A Bose mixture of 2 + 3 particles with masses 1 and 3

In the 3D continuum (ħ = 1), 2 bosons A of mass 1 and 3 bosons B of mass 3 attract through −g/r, with g = 2 for AA, 1 for BB and 1 for AB. Bound the lowest energy E at zero total momentum.

Final and intermediate bounds are rounded outwards (lower ones down, upper ones up). Gaps come from the printed bounds.

1. Sharing the kinetic energy. Give like pairs k = (pᵢ − pⱼ)/2, and unlike ones, with i in A, k = xpᵢ − ypⱼ, where x + y = 1. Each k is conjugate to its pair's separation, so if the kinetic energy is Σ ak², H is a sum of hydrogen atoms, each at least −g²/(4a). Let S and S′ be each species' sum of p², and ±Q its total momentum. Then Σ k² is (2S − Q²)/4 over AA, (3S′ − Q²)/4 over BB, and 3x²S + 2y²S′ + 2xyQ² over AB. Matching the kinetic energy fixes the three a. The best x below comes from a scan.
x = 1/2: 0.56(2S − Q²)/4 + (2/75)(3S′ − Q²)/4 + (22/75)(3S/4 + S′/2 + Q²/2) = S/2 + S′/6,
so E ≥ −(2²/0.56 + 3·1²/(2/75) + 6·1²/(22/75))/4 = −21575/616 ≥ −35.03.
x = 3/4: (2/11)(2S − Q²)/4 + (2/11)(3S′ − Q²)/4 + (8/33)(27S/16 + S′/8 + 3Q²/8) = S/2 + S′/6,
so E ≥ −(2²/(2/11) + 3·1²/(2/11) + 6·1²/(8/33))/4 = −253/16 ≥ −15.82.
x = 2/3: (5/16)(2S − Q²)/4 + (7/48)(3S′ − Q²)/4 + (33/128)(4S/3 + 2S′/9 + 4Q²/9) = S/2 + S′/6,
so E ≥ −(2²/(5/16) + 3·1²/(7/48) + 6·1²/(33/128))/4 = −5452/385 ≥ −14.17.

2. Local energy. For ψ > 0, E is at least the least Hψ/ψ (Barta). Take a product of e^(−cr) over pairs, with c = μg and μ the reduced mass. Every 1/r cancels, each pair leaves −c²/(2μ), and each angle leaves −w cos θ, with w the product of the corner's two c over its mass. Maximize each triangle's three angles together. With unit vectors eᵢ along the opposite sides, taken round the triangle, Σ wᵢ cos θᵢ = w₁w₂w₃(Σ 1/wᵢ² − |Σ eᵢ/wᵢ|²)/2. Drop the square, unless one 1/w outweighs the other two: then the maximum is on a line, the two larger w less the smallest. Here c = 1 for AA, 3/2 for BB and 3/4 for AB, and the pairs leave −1 − 3·(3/4) − 6·(3/8) = −11/2.
Three triangles AAB: w = 3/4, 3/4, 3/16 give at most 3/4 + 3/4 − 3/16 ≤ 1.313
Six triangles ABB: w = 9/16, 3/8, 3/8 give at most ((9/16)·(3/8)/(3/8) + (9/16)·(3/8)/(3/8) + (3/8)·(3/8)/(9/16))/2 = 0.6875
One triangle BBB: w = 3/4, 3/4, 3/4 give at most 3·(3/4)/2 = 1.125
So E ≥ −11/2 − 3·1.313 − 6·0.6875 − 1.125 ≥ −14.69.

3. Product states. Any state bounds E from above, by −V²/(4T) after the best dilation, where V is its attraction and T its kinetic energy less the centre of mass's. N particles of mass m add N(1/m − 1/11)⟨p²⟩/2 to T. Clouds from e^(−ar) and e^(−br) have ⟨1/r₁₂⟩ = ab(a² + 3ab + b²)/(a + b)³, which is 5a/8 at a = b. For e^(−ar²/2) and e^(−br²/2) it's 2√(ab/(π(a + b))). T is 10/11 of an A's ⟨p²⟩ plus 4/11 of a B's.
With A in e^(−3r) and B in e^(−5r), T = (10/11)·9 + (4/11)·25 = 190/11 and V = 2·5·3/8 + 3·5·5/8 + 6·3·5·(3² + 3·3·5 + 5²)/8³ ≥ 27.011. So E ≤ −27.011²/(4·(190/11)) ≤ −10.55.
With A in e^(−3r²/2) and B in e^(−7r²/2), T = 1.5·((10/11)·3 + (4/11)·7) = 87/11 and V = (2/√π)(2·√(3/2) + 3·√(7/2) + 6·√2.1) ≥ 18.908. So E ≤ −18.908²/(4·(87/11)) ≤ −11.30.

Result: −14.17 ≤ E ≤ −11.30. Relative to the trial state's total binding, 11.30, the gaps are 210% (shared kinetic energy at x = 1/2), 40.0% (shared kinetic energy at x = 3/4), 25.4% (shared kinetic energy at x = 2/3) and 30.0% (local energy). Alone, each species' energy is at least −N²(N − 1)mg²/16 (Hall–Post), or −1 − 27/8 in all, so mixing gains at least 6.92.

Second case. 2 bosons A of mass 1 and 3 bosons B of mass 3 attract through −g/r, with g = 3 for AA, 2 for BB and 1 for AB.

1. Sharing the kinetic energy.
x = 1/2: 0.56(2S − Q²)/4 + (2/75)(3S′ − Q²)/4 + (22/75)(3S/4 + S′/2 + Q²/2) = S/2 + S′/6,
so E ≥ −(3²/0.56 + 3·2²/(2/75) + 6·1²/(22/75))/4 = −74925/616 ≥ −121.64.
x = 3/4: (2/11)(2S − Q²)/4 + (2/11)(3S′ − Q²)/4 + (8/33)(27S/16 + S′/8 + 3Q²/8) = S/2 + S′/6,
so E ≥ −(3²/(2/11) + 3·2²/(2/11) + 6·1²/(8/33))/4 = −561/16 ≥ −35.07.
x = 0.7: (190/729)(2S − Q²)/4 + (118/729)(3S′ − Q²)/4 + (550/2187)(1.47S + 0.18S′ + 0.42Q²) = S/2 + S′/6,
so E ≥ −(3²/(190/729) + 3·2²/(118/729) + 6·1²/(550/2187))/4 ≥ −33.14.

2. Local energy. Here c = 3/2 for AA, 3 for BB and 3/4 for AB, and the pairs leave −9/4 − 3·3 − 6·(3/8) = −27/2.
Three triangles AAB: w = 9/8, 9/8, 3/16 give at most 9/8 + 9/8 − 3/16 ≤ 2.063
Six triangles ABB: w = 9/16, 3/4, 3/4 give at most ((3/4)·(3/4)/(9/16) + (3/4)·(9/16)/(3/4) + (3/4)·(9/16)/(3/4))/2 ≤ 1.063
One triangle BBB: w = 3, 3, 3 give at most 3·3/2 = 4.5
So E ≥ −27/2 − 3·2.063 − 6·1.063 − 4.5 ≥ −30.57.

3. Product states. T is 10/11 of an A's ⟨p²⟩ plus 4/11 of a B's.
With A in e^(−r) and B in e^(−2r), T = 10/11 + (4/11)·4 = 26/11 and V = 3·5·1/8 + 6·5·2/8 + 6·2·(1² + 3·2 + 2²)/3³ ≥ 14.263. So E ≤ −14.263²/(4·(26/11)) ≤ −21.51.
With A in e^(−3r²/2) and B in e^(−11r²/2), T = 1.5·((10/11)·3 + (4/11)·11) = 111/11 and V = (2/√π)(3·√(3/2) + 6·√(11/2) + 6·√(33/14)) ≥ 30.418. So E ≤ −30.418²/(4·(111/11)) ≤ −22.92.

Result: −30.57 ≤ E ≤ −22.92. Relative to the trial state's total binding, 22.92, the gaps are 431% (shared kinetic energy at x = 1/2), 53.0% (shared kinetic energy at x = 3/4), 44.6% (shared kinetic energy at x = 0.7) and 33.4% (local energy). Alone, each species' energy is at least −N²(N − 1)mg²/16 (Hall–Post), or −9/4 − 27/2 in all, so mixing gains at least 7.17.

Third case. 2 bosons A of mass 1 and 3 bosons B of mass 3 attract through −g/r, with g = 2 for AA, 3 for BB and 4 for AB.

1. Sharing the kinetic energy.
x = 1/2: 0.56(2S − Q²)/4 + (2/75)(3S′ − Q²)/4 + (22/75)(3S/4 + S′/2 + Q²/2) = S/2 + S′/6,
so E ≥ −(2²/0.56 + 3·3²/(2/75) + 6·4²/(22/75))/4 ≥ −336.8.
x = 3/4: (2/11)(2S − Q²)/4 + (2/11)(3S′ − Q²)/4 + (8/33)(27S/16 + S′/8 + 3Q²/8) = S/2 + S′/6,
so E ≥ −(2²/(2/11) + 3·3²/(2/11) + 6·4²/(8/33))/4 = −1133/8 ≥ −141.7.
x = 0.7: (190/729)(2S − Q²)/4 + (118/729)(3S′ − Q²)/4 + (550/2187)(1.47S + 0.18S′ + 0.42Q²) = S/2 + S′/6,
so E ≥ −(2²/(190/729) + 3·3²/(118/729) + 6·4²/(550/2187))/4 ≥ −141.0.

2. Local energy. Here c = 1 for AA, 9/2 for BB and 3 for AB, and the pairs leave −1 − 3·(27/4) − 6·6 = −229/4.
Three triangles AAB: w = 3, 3, 3 give at most 3·3/2 = 4.5
Six triangles ABB: w = 9, 9/2, 9/2 give at most (9·(9/2)/(9/2) + 9·(9/2)/(9/2) + (9/2)·(9/2)/9)/2 ≤ 10.13
One triangle BBB: w = 27/4, 27/4, 27/4 give at most 3·(27/4)/2 ≤ 10.13
So E ≥ −229/4 − 3·4.5 − 6·10.13 − 10.13 ≥ −141.7.

3. Product states. T is 10/11 of an A's ⟨p²⟩ plus 4/11 of a B's.
With A in e^(−3r) and B in e^(−5r), T = (10/11)·9 + (4/11)·25 = 190/11 and V = 2·5·3/8 + 9·5·5/8 + 24·3·5·(3² + 3·3·5 + 5²)/8³ ≥ 87.421. So E ≤ −87.421²/(4·(190/11)) ≤ −110.6.
With A in e^(−r²) and B in e^(−5r²/2), T = 1.5·((10/11)·2 + (4/11)·5) = 60/11 and V = (2/√π)(2·√1 + 9·√(5/2) + 24·√(10/7)) ≥ 50.681. So E ≤ −50.681²/(4·(60/11)) ≤ −117.7.

Result: −141.0 ≤ E ≤ −117.7. Relative to the trial state's total binding, 117.7, the gaps are 186% (shared kinetic energy at x = 1/2), 20.4% (shared kinetic energy at x = 3/4), 19.8% (shared kinetic energy at x = 0.7) and 20.4% (local energy). Alone, each species' energy is at least −N²(N − 1)mg²/16 (Hall–Post), or −1 − 243/8 in all, so mixing gains at least 86.3.